Density-matrix bounds for ClSN as the S–Cl bond stretches, (8e, 7o)

The model geometry is Cs, with these bond lengths in Å: N–S 1.46; S–Cl 2.20. Angle: Cl–S–N 118°. From there S–Cl is set to r = 1.9, 2.2, 2.6, 3.2, 3.7, 4.4 and 5.5 Å, the pieces moving rigidly. At each point H is the Coulomb Hamiltonian of 8 electrons in the 7 natural orbitals of a ¹A′ CASSCF/cc-pVDZ solution, with 16 inner orbitals (13 a′, 3 a″) kept full. This finite model is defined by its integrals in double precision, and its lower bounds say nothing about the continuum.

Orbitals at 2.2 Å (Cs labels; main atomic weights):
1 (a′): mainly s; N 2s 77%, S 3p 13%
2 (a′): σ(N–S); N 2p 62%, S 3p 34%
3 (a′): in-plane π(N–S); N 2p 67%, S 3p 17%
4 (a″): π(N–S); S 3p 55%, N 2p 42%
5 (a″): π*(N–S); N 2p 58%, S 3p 39%
6 (a′): in-plane π*(N–S); S 3p 39%, N 2p 31%, non-valence 10%
7 (a′): σ*(N–S); S 3p 41%, N 2p 28%

E(r) is H's lowest singlet eigenvalue, in millihartree (mEh) from −911.384 hartree. The correlation energy will mean its depth below the restricted Hartree–Fock solution of H that is reached from Φ, the closed-shell determinant of these orbitals with most weight in that state. How do the lower bounds hold up along this path, and do MP2 or coupled cluster fall below them?

Energy bounds are rounded outwards (lower ones down, upper ones up), and MP2, CCSD and CCSD(T) energies towards E. The bounds' gaps, and the percentages that follow, come from the printed numbers.

⟨H⟩ is linear in the one- and two-electron density matrices (the moments), so its minimum under conditions that every state obeys is a lower bound, here certified in interval arithmetic. The minimizing moments are called the optimum. With annihilators a, occupations n = a†a and their total N, ⟨B†B⟩ ≥ 0 for any linear combination B of monomials aa (D), a†a† (Q) or a†a (G). For aaa (T1) or a†aa (T2), the three-electron terms cancel in ⟨B†B + BB†⟩ ≥ 0. The moments are spin-invariant, and obey the sum rules ⟨X(N − 8)⟩ = ⟨XS_z⟩ = 0 for X = 1 or a†a.

Full CI gives the trial state Ψ (¹A′), which is numerically exact, so the gaps below are the lower bounds' own slack.
r | natural occupations | weight of Φ | correlation energy | E ≤
1.9 Å | 1.99 1.97 1.95 1.93 0.08 0.05 0.03 | 0.93 | 115 | −98.991
2.2 Å | 1.99 1.97 1.94 1.93 0.08 0.06 0.03 | 0.92 | 128 | −131.916
2.6 Å | 1.99 1.97 1.92 1.92 0.09 0.08 0.03 | 0.91 | 140 | −123.718
3.2 Å | 1.99 1.97 1.92 1.92 0.09 0.09 0.03 | 0.90 | 147 | −84.790
3.7 Å | 1.99 1.97 1.92 1.92 0.09 0.09 0.03 | 0.90 | 149 | −53.612
4.4 Å | 1.99 1.97 1.92 1.91 0.09 0.09 0.03 | 0.90 | 149 | −21.688
5.5 Å | 1.99 1.97 1.91 1.91 0.09 0.09 0.03 | 0.90 | 148 | 5.658

Lower bounds, with each gap as a share of the correlation energy:
r | DQ | DQG | DQG+T1 | DQG+T1+T2
1.9 Å | −708 (530%) | −106.51 (6.5%) | −103.31 (3.8%) | −99.610 (0.54%)
2.2 Å | −802 (524%) | −140.01 (6.3%) | −136.96 (3.9%) | −132.803 (0.69%)
2.6 Å | −834 (507%) | −132.21 (6.1%) | −129.30 (4.0%) | −124.837 (0.80%)
3.2 Å | −818 (499%) | −93.59 (6.0%) | −90.72 (4.0%) | −86.035 (0.85%)
3.7 Å | −795 (498%) | −62.60 (6.0%) | −59.69 (4.1%) | −54.896 (0.86%)
4.4 Å | −765 (499%) | −30.83 (6.1%) | −27.87 (4.1%) | −22.991 (0.87%)
5.5 Å | −727 (495%) | −3.62 (6.3%) | −0.56 (4.2%) | 4.355 (0.88%)
mean seconds | 0.1 | 0.3 | 0.6 | 3.3

Next is the DQG optimum, uncertified. An eigenvalue is the least value of a condition's mean square over B with coefficients of norm 1 (– if above −10⁻⁵).
r | DQG gap | largest difference from Ψ's occupations | T1 eigenvalue | T2 eigenvalue | gap closed by T1
1.9 Å | 7.519 | 0.015 | −0.0060 | −0.0088 | 43%
2.2 Å | 8.094 | 0.015 | −0.0060 | −0.0088 | 38%
2.6 Å | 8.492 | 0.014 | −0.0060 | −0.0090 | 34%
3.2 Å | 8.80 | 0.015 | −0.0058 | −0.0094 | 33%
3.7 Å | 8.988 | 0.015 | −0.0060 | −0.0095 | 32%
4.4 Å | 9.142 | 0.016 | −0.0062 | −0.0096 | 32%
5.5 Å | 9.278 | 0.017 | −0.0063 | −0.0095 | 33%

At 2.2 Å, Ψ has the leading weights |2222000⟩ 0.916, |2211110⟩ 0.019, |2220200⟩ 0.019 (digits are occupations of that point's natural orbitals, in order). The DQG optimum violates T1, for example on orbitals 1 [mainly s], 4 [π(N–S)] and 5 [π*(N–S)]. Take B₁ = a₄↑a₁↓a₁↑ and B₂ = a₅↓a₅↑a₄↑ (braces are anticommutators).
rounded mean of | Ψ | DQG
{B₁†, B₁} = n₁↑n₁↓n₄↑ + (1−n₁↑)(1−n₁↓)(1−n₄↑) = 1 − n₁↑ − n₁↓ − n₄↑ + n₁↑n₁↓ + n₁↑n₄↑ + n₁↓n₄↑ | 0.9575 | 0.9545
{B₂†, B₂} = n₄↑n₅↑n₅↓ + (1−n₄↑)(1−n₅↑)(1−n₅↓) | 0.0049 | 0.0020
{B₁†, B₂} = [n₄↑ + (1−n₄↑)]a†₁↑a†₁↓a₅↓a₅↑ = a†₁↑a†₁↓a₅↓a₅↑ | −0.0545 | −0.0642
In the last column the cross term's size exceeds the Cauchy–Schwarz limit √(0.9545×0.0020) = 0.0437. For B = B₁ + 11B₂, ⟨B†B + BB†⟩ = 0.9545 + 121×0.0020 − 22×0.0642 = −0.2159, against 0.3514 in Ψ. Alone, this 2×2 block gives E ≥ −139.98, closing 0.4% of the gap.

That optimum also violates T2, for example on orbitals 3 [in-plane π(N–S)], 5 [π*(N–S)] and 6 [in-plane π*(N–S)]. For B = a†₅↓a₆↑a₃↑, {B†, B} = n₃↑(1−n₅↓)n₆↑ + (1−n₃↑)n₅↓(1−n₆↑) = n₅↓ − n₃↑n₅↓ + n₃↑n₆↑ − n₅↓n₆↑ has the mean 0.0024 in Ψ, but −0.0016 in that optimum. Alone, this inequality gives E ≥ −139.99, closing 0.2% of the gap.

At 5.5 Å, where the DQG gap is largest in mEh, Ψ has the leading weights |2222000⟩ 0.898, |2220200⟩ 0.023, |2211110⟩ 0.023. The DQG optimum violates T2, for example on orbitals 3 [π(N–S)], 4 [in-plane π(N–S)] and 5 [in-plane π*(N–S)]. Take B₁ = a†₃↓a₅↓a₄↑ and B₂ = a†₃↑a₅↑a₄↑.
rounded mean of | Ψ | DQG
{B₁†, B₁} = (1−n₃↓)n₄↑n₅↓ + n₃↓(1−n₄↑)(1−n₅↓) = n₃↓ − n₃↓n₄↑ − n₃↓n₅↓ + n₄↑n₅↓ | 0.0102 | 0.0043
{B₂†, B₂} = (1−n₃↑)n₄↑n₅↑ + n₃↑(1−n₄↑)(1−n₅↑) | 0.0042 | 0.0041
{B₁†, B₂} = −[n₄↑ + (1−n₄↑)]a†₃↑a†₅↓a₅↑a₃↓ = −a†₃↑a†₅↓a₅↑a₃↓ | −0.0038 | −0.0066
In the last column the cross term's size exceeds the Cauchy–Schwarz limit √(0.0043×0.0041) = 0.0042. For B = B₁ + B₂, ⟨B†B + BB†⟩ = 0.0043 + 0.0041 − 2×0.0066 = −0.0048, against 0.0068 in Ψ. Alone, this 2×2 block gives E ≥ −3.58, closing 0.4% of the gap.

That optimum also violates T1, for example on orbitals 1 [mainly s], 3 [π(N–S)] and 6 [π*(N–S)]. Take B₁ = a₃↑a₁↓a₁↑ and B₂ = a₆↓a₆↑a₃↑.
rounded mean of | Ψ | DQG
{B₁†, B₁} = n₁↑n₁↓n₃↑ + (1−n₁↑)(1−n₁↓)(1−n₃↑) = 1 − n₁↑ − n₁↓ − n₃↑ + n₁↑n₁↓ + n₁↑n₃↑ + n₁↓n₃↑ | 0.9509 | 0.9504
{B₂†, B₂} = n₃↑n₆↑n₆↓ + (1−n₃↑)(1−n₆↑)(1−n₆↓) | 0.0042 | 0.0021
{B₁†, B₂} = [n₃↑ + (1−n₃↑)]a†₁↑a†₁↓a₆↓a₆↑ = a†₁↑a†₁↓a₆↓a₆↑ | −0.0529 | −0.0655
In the last column the cross term's size exceeds the Cauchy–Schwarz limit √(0.9504×0.0021) = 0.0447. For B = B₁ + 10B₂, ⟨B†B + BB†⟩ = 0.9504 + 100×0.0021 − 20×0.0655 = −0.1496, against 0.3129 in Ψ. Alone, this 2×2 block gives E ≥ −3.60, closing 0.2% of the gap.

MP2, CCSD (iterated from the CISD amplitudes) and CCSD(T) are floating-point values for the same H, on the restricted Hartree–Fock solution that Φ relaxes to. A value below a lower bound is marked with the first rung that shows it. Unmarked values lie above E.
r | HOMO–LUMO gap (hartree) | MP2 | CCSD | CCSD(T)
1.9 Å | 0.61 | −90.3 | −96.4 | −97.95
2.2 Å | 0.61 | −125.2 | −128.9 | −130.45
2.6 Å | 0.61 | −121.81 | −120.3 | −121.80
3.2 Å | 0.62 | −87.0 < DQG+T1+T2 | −81.0 | −82.4
3.7 Å | 0.62 | −57.2 < DQG+T1+T2 | −49.7 | −51.1
4.4 Å | 0.61 | −25.9 < DQG+T1+T2 | −17.6 | −19.2
5.5 Å | 0.57 | 1.0 < DQG+T1+T2 | 9.7 | 8.1
MP2 is below this H's exact energy at 3.2 Å, 3.7 Å, 4.4 Å and 5.5 Å, at 5.5 Å by at least 4.355 − 1.0 = 3.355 mEh (2.3% of the correlation energy).

One point's lower bound and another's upper bound enclose E(5.5 Å) − E(2.2 Å), which the trial energies put at 137.574.
conditions | at least | at most | width over that
DQG | −3.62 − (−131.916) = 128.296 | 5.658 − (−140.01) = 145.668 | 13%
DQG+T1 | −0.56 − (−131.916) = 131.356 | 5.658 − (−136.96) = 142.618 | 8.2%
DQG+T1+T2 | 4.355 − (−131.916) = 136.271 | 5.658 − (−132.803) = 138.461 | 1.6%
DQG+T1 proves that 2.2 Å is the lowest of these points in this orbital space, whereas DQG cannot rule out 2.6 Å.